Building Bazley's bound for ¹Σ⁺, ³Σ⁺ and ³Π in BeHe₂⁶⁺ (line, R = 0.6 bohr)

Two electrons move in the continuum around fixed nuclei: Be, He(1) and He(2) lie on a line in that order, with spacing R, where R = 0.6. In atomic units Ĥ = h₁ + h₂ + 1/r₁₂, with h = −∇²/2 − 4/r_Be − 2/r_He(1) − 2/r_He(2). Energies omit the nuclear repulsion, 4/0.6 + 8/0.6 + 8/1.2 ≈ 26.667. The point group is C∞v, of whose rotations about the z axis only multiples of 45° are used to sort the states. In each of the sectors ¹Σ⁺ (totally symmetric), ³Σ⁺ and ³Π (transforming like x), the levels are E₀ ≤ E₁ ≤ …, with each multiplet counted once. Which configurations carry the lower bound on E₀?

Bounds are rounded outwards (lower ones down, upper ones up). Gaps and percentages come from the printed numbers.

The states of h below −1.51 are counted by the eigenvalues above 1 of its Birman–Schwinger kernel. Expanding that in 1950 Sturmians, with a bound on the rest, shows that eigenvalue number 31 is at most 0.98, so there are only 30: 10×σ + 6×π + 3×δ + φ. Gaussian orbitals |i⟩ approximate those, and 3×σ + 2×π more, marked °, allow for correlation. Bounds on their residuals prove h ≥ Σ eᵢ|i⟩⟨i| − 1.51(1 − P), where P projects on all 37. These are the main ones used below, with their radius about the centre of charge, their mean inverse distance from each kind of centre (which shows where they sit) and their e:

orbital | √⟨r²⟩ | ⟨1/r_Be⟩ | ⟨1/r_He(1)⟩ | ⟨1/r_He(2)⟩ | e
1σ | 0.541 | 3.74 | 2.08 | 0.99 | −13.388
2σ | 0.720 | 1.69 | 2.23 | 2.09 | −8.920
1π | 0.963 | 1.27 | 1.29 | 0.94 | −5.735
3σ | 1.16 | 1.17 | 1.49 | 1.39 | −5.156
4σ | 1.3 | 1.24 | 0.96 | 1.04 | −4.478
2π | 1.4 | 0.87 | 0.87 | 0.90 | −3.605
5σ | 1.7 | 0.81 | 0.85 | 0.80 | −3.584
3π | 2.1 | 0.66 | 0.67 | 0.55 | −2.857
6σ | 2.4 | 0.58 | 0.67 | 0.59 | −2.582
7σ | 2.5 | 0.60 | 0.53 | 0.57 | −2.321
6π | 3.6 | 0.40 | 0.41 | 0.35 | −1.699
11σ° | 1.5 | 3.10 | 1.34 | 1.58 | −1.076
12σ° | 1.4 | 1.95 | 1.97 | 1.15 | −0.456
8π° | 1.7 | 1.51 | 1.47 | 0.87 | −0.212
13σ° | 1.7 | 1.58 | 2.30 | 1.48 | 0.143

Without repulsion a configuration has its bare energy, the sum of its e. A state with an electron outside P is only known to lie above −13.388 − 1.51 = −14.898, a ceiling on every bound from these orbitals. Bazley's projection restores part of the repulsion: by Cauchy–Schwarz, 1/r₁₂ is at least the operator that is (Q r₁₂ Q)⁻¹ on a set Q of configurations and 0 elsewhere, so that replacement lowers every level. A bound is set either by an eigenvalue of the matrix inside Q or by something left outside. Q starts from the lowest configuration. Each later step adds the lowest one outside if that holds the bound down, and otherwise the one that gains most at that step. The first few give a certificate: with their bare energies D on a diagonal and a rounded matrix M ≥ Q r₁₂ Q, completing squares in D + M⁻¹ − x leaves as many negative ones as there are eigenvalues below x. That is done with the exact M⁻¹ and shown rounded, without terms under 0.0005, and rounding M and x can leave it a little below the table's row for the same configurations. The conclusions use each table's last row, and not these short certificates.

¹Σ⁺ has 13·14/2 (σ⊗σ) + 8·9/2 (π⊗π) + 3·4/2 (δ⊗δ) + 1·2/2 (φ⊗φ) = 134 configurations. From above, 256 correlated Gaussians give −24.5158, which leaves 2.2602 to recover from bare (1σ)².

added to Q | its bare energy | bound set by | E₀ ≥ | recovered
(1σ)² | −13.388 − 13.388 = −26.776 | Q's matrix | −25.011 | 78.1%
1σ 2σ | −13.388 − 8.920 = −22.308 | Q's matrix | −24.970 | 79.9%
1σ 4σ | −13.388 − 4.478 = −17.866 | Q's matrix | −24.941 | 81.2%
(2σ)² | −8.920 − 8.920 = −17.840 | Q's matrix | −24.916 | 82.3%
1σ 11σ° | −13.388 − 1.076 = −14.464 | Q's matrix | −24.898 | 83.1%
1σ 7σ | −13.388 − 2.321 = −15.709 | Q's matrix | −24.880 | 83.9%
1σ 13σ° | −13.388 + 0.143 = −13.245 | Q's matrix | −24.864 | 84.6%
all 134 |  | Q's matrix | −24.707 | 91.5%

For the first three, with x = −24.946:

rows of M | rows of M⁻¹, to four decimals | diagonal of D + M⁻¹ − x
0.568  −0.123  −0.099 | 1.8581  0.3085  0.1764 | 0.0281
−0.123  0.813  −0.126 | 0.3085  1.3005  0.1539 | 3.9385
−0.099  −0.126  1.263 | 0.1764  0.1539  0.8210 | 7.9010

The quadratic form is about 7.901(v₃ + 0.022v₁ + 0.019v₂)² + 3.936(v₂ + 0.078v₁)² + 0.0005v₁². Outside Q nothing is below 1σ 3σ at −18.544, so E₀ ≥ −24.946, against the table's −24.941.

³Σ⁺ has 13·12/2 (σ⊗σ) + 8·7/2 (π⊗π) + 3·2/2 (δ⊗δ) = 109 configurations. From above, 256 correlated Gaussians give −21.1659, which leaves 1.1421 to recover from bare 1σ 2σ.

added to Q | its bare energy | bound set by | E₀ ≥ | recovered
1σ 2σ | −13.388 − 8.920 = −22.308 | Q's matrix | −21.307 | 87.6%
2σ 3σ | −8.920 − 5.156 = −14.076 | Q's matrix | −21.280 | 90.0%
1σ 3σ | −13.388 − 5.156 = −18.544 | Q's matrix | −21.261 | 91.7%
1σ 4σ | −13.388 − 4.478 = −17.866 | Q's matrix | −21.257 | 92.0%
2σ 12σ° | −8.920 − 0.456 = −9.376 | Q's matrix | −21.253 | 92.4%
1σ 5σ | −13.388 − 3.584 = −16.972 | Q's matrix | −21.248 | 92.8%
2σ 6σ | −8.920 − 2.582 = −11.502 | Q's matrix | −21.244 | 93.2%
all 109 |  | Q's matrix | −21.202 | 96.8%

For the first three, with x = −21.263:

rows of M | rows of M⁻¹, to four decimals | diagonal of D + M⁻¹ − x
1.000  −0.198  −0.173 | 1.0546  0.1500  0.1436 | 0.0096
−0.198  1.342  0.052 | 0.1500  0.7677  −0.0115 | 7.9547
−0.173  0.052  1.216 | 0.1436  −0.0115  0.8433 | 3.5623

The quadratic form is about 7.955(v₂ + 0.019v₁ − 0.001v₃)² + 3.562(v₃ + 0.040v₁)² + 0.0009v₁². Outside Q nothing is below 1σ 4σ at −17.866, so E₀ ≥ −21.263, against the table's −21.261.

³Π has 13·8 (σ⊗π) + 8·3 (π⊗δ) + 3·1 (δ⊗φ) = 131 configurations. From above, 256 correlated Gaussians give −18.0246, which leaves 1.0984 to recover from bare 1σ 1π.

added to Q | its bare energy | bound set by | E₀ ≥ | recovered
1σ 1π | −13.388 − 5.735 = −19.123 | Q's matrix | −18.165 | 87.2%
1σ 3π | −13.388 − 2.857 = −16.245 | Q's matrix | −18.143 | 89.2%
1σ 8π° | −13.388 − 0.212 = −13.600 | Q's matrix | −18.133 | 90.1%
1σ 6π | −13.388 − 1.699 = −15.087 | Q's matrix | −18.120 | 91.3%
1π 4σ | −5.735 − 4.478 = −10.213 | Q's matrix | −18.115 | 91.8%
1σ 2π | −13.388 − 3.605 = −16.993 | Q's matrix | −18.109 | 92.3%
2σ 2π | −8.920 − 3.605 = −12.525 | Q's matrix | −18.103 | 92.9%
all 131 |  | Q's matrix | −18.060 | 96.8%

For the first three, with x = −18.134:

rows of M | rows of M⁻¹, to four decimals | diagonal of D + M⁻¹ − x
1.044  −0.242  −0.100 | 0.9989  0.1356  0.1010 | 0.0099
−0.242  1.992  −0.280 | 0.1356  0.5353  0.1197 | 2.4243
−0.100  −0.280  1.365 | 0.1010  0.1197  0.7646 | 5.2986

The quadratic form is about 5.299(v₃ + 0.019v₁ + 0.023v₂)² + 2.422(v₂ + 0.055v₁)² + 0.0007v₁². Outside Q nothing is below 1σ 2π at −16.993, so E₀ ≥ −18.134, against the table's −18.133.

Taking out of the full Q every configuration with an orbital of one symmetry lowers the bounds by:

orbitals | ¹Σ⁺ | ³Σ⁺ | ³Π
σ | 2.069 (to bare (1σ)²) | 1.106 (to bare 1σ 2σ) | 1.063 (to bare 1σ 1π)
π | 0.053 | 0.008 | 1.063 (to bare 1σ 1π)
δ | under 0.001 | under 0.001 | 0.005
φ | under 0.001 | unused | under 0.001

The full bounds took 41 s. In the vector that attains each (uncertified), the slack comes from the projected repulsion and from replacing h by e. Those two parts reach from the unrounded bound up to that vector's own true energy, and so need not add up to the gap to the Gaussians' upper bound. That gap is also given relative to the ionization energy (the ion's ground energy, from a separate trial function, less this level's upper bound: −13.376 + 24.515 = 11.139 for ¹Σ⁺, −13.376 + 21.165 = 7.789 for ³Σ⁺, −13.376 + 18.024 = 4.648 for ³Π).

sector | leading weights | true − projected repulsion | ⟨h₁ + h₂⟩ − bare | gap
¹Σ⁺ | (1σ)² 0.988, 1σ 2σ 0.0074, 1σ 4σ 0.0010 | 2.1719 − 1.9887 = 0.1832 | 0.0270 | 0.1912 (1.7%)
³Σ⁺ | 1σ 2σ 0.995, 1σ 3σ 0.0023, 2σ 3σ 0.00056 | 1.1048 − 1.0844 = 0.0204 | 0.0176 | 0.0361 (0.46%)
³Π | 1σ 1π 0.989, 1σ 3π 0.0051, 1σ 2π 0.0032 | 1.0512 − 1.0280 = 0.0232 | 0.0158 | 0.0354 (0.76%)